Casimir bounds for Fe₁₁ as an 11-site fragment of the face-centred cubic lattice

All 11 sites are Fe³⁺ (s = 5/2). H = Σ J Sᵢ·Sⱼ over 20 bonds (model values, cm⁻¹):
J = 30 on 1–2, 1–3, 2–6, 6–8, 6–9, 9–11, 10–11
J = 20 on 2–4, 2–7, 3–5, 3–6, 3–8, 4–6, 4–9, 5–6, 5–10, 6–7, 6–10, 7–9, 8–10
Bound E₀, the lowest of its 3.6×10⁸ energies, by splitting H into solvable pieces.

Bounds are rounded outwards (lower ones down, upper ones up). Gaps, the slack and its shares come from the printed numbers.

If H is a sum of pieces, E₀ is at least the sum of their lowest eigenvalues. S(A) sums the spins on the sites A, so S(A)² = Σ s(s+1) + 2Σ Sᵢ·Sⱼ. Two such spins of sizes a and b, coupled to c (written a ⊗ b → c), have S(A)·S(B) = [c(c+1) − a(a+1) − b(b+1)]/2. Images are under the 4 symmetries generated by (4 7) and (1 11)(2 9)(3 10).

Minimizing each bond, E₀ ≥ −7×30×(5/2)×(5/2 + 1) − 13×20×(5/2)×(5/2 + 1) = −4112.5. That would need S₆·S(2,3,4,5,7,8,9,10) = −8×8.75 = −70, below its minimum −52.5.

A star is a site with some of its neighbours. A linear program shares the couplings among stars:
  10 S₆·S(2,3,4,7,8,9,10) ≥ −10×(5/2)×(35/2 + 1) = −462.5
  5 S₆·S(2,3,4,5,8,9) ≥ −5×(5/2)×(15 + 1) = −200; likewise S₆·S(2,3,5,7,8,9), S₆·S(2,4,5,8,9,10) and S₆·S(2,5,7,8,9,10)
  20 S₂·S(1,4,7) ≥ −20×(5/2)×(15/2 + 1) = −425; likewise S₉·S(4,7,11)
  20 S₃·S(1,5,8) ≥ −20×(5/2)×(15/2 + 1) = −425; likewise S₁₀·S(5,8,11)
  10 S₁·S(2,3) ≥ −10×(5/2)×(5 + 1) = −150; likewise S₁₁·S(9,10)
Pairs in several pieces get their full J: 20 + 10 = 30 on 1–2, 1–3; 10 + 4×5 = 30 on 2–6, 6–8; 10 + 2×5 = 20 on 3–6, 4–6; 4×5 = 20 on 5–6 (and pairs equivalent by symmetry). So E₀ ≥ −462.5 − 4×200 − 2×425 − 2×425 − 2×150 = −3262.5. No weights do better: ⟨Sᵢ·Sⱼ⟩ = −6.25 on 1–2, 2–6, 3–5, 3–6, 3–8, 4–6, 5–6, 5–10, 6–7, 6–9, 6–10, 8–10, 9–11; −8.75 on 1–3, 6–8, 10–11; −7.5 on 2–4, 2–7, 4–9, 7–9 obeys all such inequalities at this energy. But it makes S(3,6,8)² = 26.25 + 2×(−2×6.25 − 8.75) = −16.25, below its minimum 0.75.

Adding triangles:
  10 S₂·S(1,4,6,7) ≥ −10×(5/2)×(10 + 1) = −275; likewise S₉·S(4,6,7,11)
  (20/3) S₃·S(1,5,8) ≥ −(20/3)×(5/2)×(15/2 + 1) = −425/3; likewise S₁₀·S(5,8,11)
  (10/3) S₅·S(3,6,10) ≥ −(10/3)×(5/2)×(15/2 + 1) = −425/6
  20 S₁·S(2,3) ≥ −20×(5/2)×(5 + 1) = −300; likewise S₁₁·S(9,10)
  5 S(2,4,6)² ≥ 5×(1/2)×(3/2) = 15/4; likewise S(2,6,7)², S(4,6,9)² and S(6,7,9)²
  (10/3) S₃·S(1,5) ≥ −(10/3)×(5/2)×(5 + 1) = −50; likewise S₁₀·S(5,11)
  (10/3) S(3,5,6)² ≥ (10/3)×(1/2)×(3/2) = 5/2; likewise S(5,6,10)²
  (20/3) S(3,6,8)² ≥ (20/3)×(1/2)×(3/2) = 5; likewise S(6,8,10)²
  (10/3) S₆·S(5,8) ≥ −(10/3)×(5/2)×(5 + 1) = −50
Pairs in several pieces get their full J: 20 + 10 = 30 on 1–2; 20 + 20/3 + 10/3 = 30 on 1–3; 2×10 = 20 on 2–4, 4–6; 3×10 = 30 on 2–6; 2×20/3 + 2×10/3 = 20 on 3–5, 5–6; 40/3 + 20/3 = 20 on 3–6, 3–8; 2×40/3 + 10/3 = 30 on 6–8 (and pairs equivalent by symmetry). Subtract the squares' s(s+1) terms, 120×(35/4) = 1050. So E₀ ≥ −2×275 − 2×425/3 − 425/6 − 2×300 + 4×15/4 − 2×50 + 2×5/2 + 2×5 − 50 − 1050 = −16045/6. Bicliques such as S(2,9)·S(4,6,7) gain nothing.

S(A)², S(B)² and S(A)·S(B) commute, so mixed pieces are solvable too, bonded or not:
  12 S(2,6)·S(4,7,9) + 9 S(2,6)² + 4 S(4,7,9)² is least at 1 ⊗ 3/2 → 1/2: 12×(−2.5) + 9×2 + 4×3.75 = 3 [2 images]
  13 S(3,10)·S(6,8) − 3.5 S(3,10)² + 15 S(6,8)² is least at 5 ⊗ 2 → 3: 13×(−12) − 3.5×30 + 15×6 = −171
  20 S₅·S(3,6,10) + 3.5 S(3,6,10)² is least at 5/2 ⊗ 13/2 → 4: 20×(−18.75) + 3.5×48.75 = −204.375
  30 S₁·S(2,3) ≥ −30×(5/2)×(5 + 1) = −450; likewise S₁₁·S(9,10)
  −24 S₂·S₉ ≥ −24×(5/2)×(5/2) = −150
  7 S₃·S₈ ≥ −7×(5/2)×(5/2 + 1) = −61.25; likewise S₈·S₁₀
  −4 S₄·S₆ ≥ −4×(5/2)×(5/2) = −25; likewise S₆·S₇
  −16 S₄·S₇ ≥ −16×(5/2)×(5/2) = −100
Pairs in several pieces get their full J: 12 + 8 = 20 on 2–4; 18 + 12 = 30 on 2–6; 2×12 − 24 = 0 on 2–9; 13 + 7 = 20 on 3–6, 3–8; 7 − 7 = 0 on 3–10; 2×12 − 4 = 20 on 4–6; 2×8 − 16 = 0 on 4–7 (and pairs equivalent by symmetry). Subtract the squares' s(s+1) terms, 93.5×8.75 = 818.125. So E₀ ≥ 2×3 − 171 − 204.375 − 2×450 − 150 − 2×61.25 − 2×25 − 100 − 818.125 = −2510.

Any state's mean energy bounds E₀ from above. A collinear state with 2, 3, 9, 10 down frustrates 4–6, 5–6, 6–7, 6–8 and gives −6×187.5 − 10×125 + 3×125 + 187.5 = −1812.5. In a coupled state Sᵢ acts as gᵢS(A) (projection theorem), with g = 1 at first. Joining A to B adds the energy K times the product S(A)·S(B), where K = Σ J gᵢgⱼ over the bonds between them:
  Align S(1,11) to 5: g = 1/2.
  Align S(2,3,9,10) to 10: g = 1/4.
  Align S(4,5,7,8) to 10: g = 1/4.
  S(1,11) with S(2,3,9,10), 5 ⊗ 10 → 5: product (30 − 30 − 110)/2 = −55, K = 4×30×(1/4)×(1/2) = 15, energy −825; g scales by (30 − 55)/30 = −5/6 and 11/6.
  S(1,2,3,9,10,11) with S₆, 5 ⊗ 5/2 → 9/2: product (24.75 − 30 − 8.75)/2 = −7, K = 2×30×(11/24) + 2×20×(11/24) = 275/6, energy −1925/6; g scales by (30 − 7)/24.75 = 92/99 and 7/99.
  S(1,2,3,6,9,10,11) with S(4,5,7,8), 9/2 ⊗ 10 → 11/2: product (35.75 − 24.75 − 110)/2 = −49.5, K = 8×20×(1/4)×(23/54) + 3×20×(7/99)×(1/4) + 30×(7/99)×(1/4) = 11065/594, energy −11065/12.
So E₀ ≤ −825 − 1925/6 − 11065/12 = −24815/12, with S = 11/2.

method | certified E₀ | relative gap to −2200.0
20 bonds | ≥ −4112.5 | 87%
+ 309 stars | ≥ −3262.5 | 48%
+ 8 triangles | ≥ −2674.2 | 22%
+ 16 bicliques | ≥ −2674.2 | 22%
12 pieces as above | ≥ −2510.0 | 14%
best mixed pieces found on pairs, ≤ 6 connected sites, stars or bicliques (0.2 s) | ≥ −2362.7 | 7.4%
SDP, ⟨O†O⟩ ≥ 0 for O linear in the spins (28 moments, <0.1 s) | ≥ −2730.0 | 24%
SDP, O quadratic (632 moments, 0.3 s) | ≥ −2217.8 | 0.81%
collinear | ≤ −1812.5 | 18%
coupled | ≤ −2067.9 | 6.0%
matrix-product state (80 multiplets kept, S = 11/2, 3 s) | ≤ −2200.0 | 0

Uncertified ⟨Sᵢ·Sⱼ⟩, averaged over images, in the matrix-product state (coupled state in brackets): −6.91 (−6.88) on 1–2, −7.17 (−6.88) on 1–3, −5.86 (−5.27) on 2–4, −4.28 (−3.21) on 2–6, −6.09 (−5.27) on 3–5, −2.20 (−3.21) on 3–6, −5.02 (−5.27) on 3–8, 0.58 (−0.88) on 4–6, −1.25 (−0.88) on 5–6, −3.19 (−0.88) on 6–8. The last split's slack, −2200 + 2510 = 310, divides among its pieces by how far their means in that state (from unrounded correlations) exceed their minima:
piece | mean | minimum | share with images
12 S(2,6)·S(4,7,9) + 9 S(2,6)² + 4 S(4,7,9)² | 35 | 3 | 21%
30 S₁·S(2,3) | −422.4 | −450 | 18%
7 S₃·S₈ | −35 | −61.25 | 17%
13 S(3,10)·S(6,8) − 3.5 S(3,10)² + 15 S(6,8)² | −123 | −171 | 15%
−4 S₄·S₆ | −2.3 | −25 | 15%
20 S₅·S(3,6,10) + 3.5 S(3,6,10)² | −166 | −204.375 | 12%
−24 S₂·S₉ | −142.6 | −150 | 2%
−16 S₄·S₇ | −100 | −100 | 0%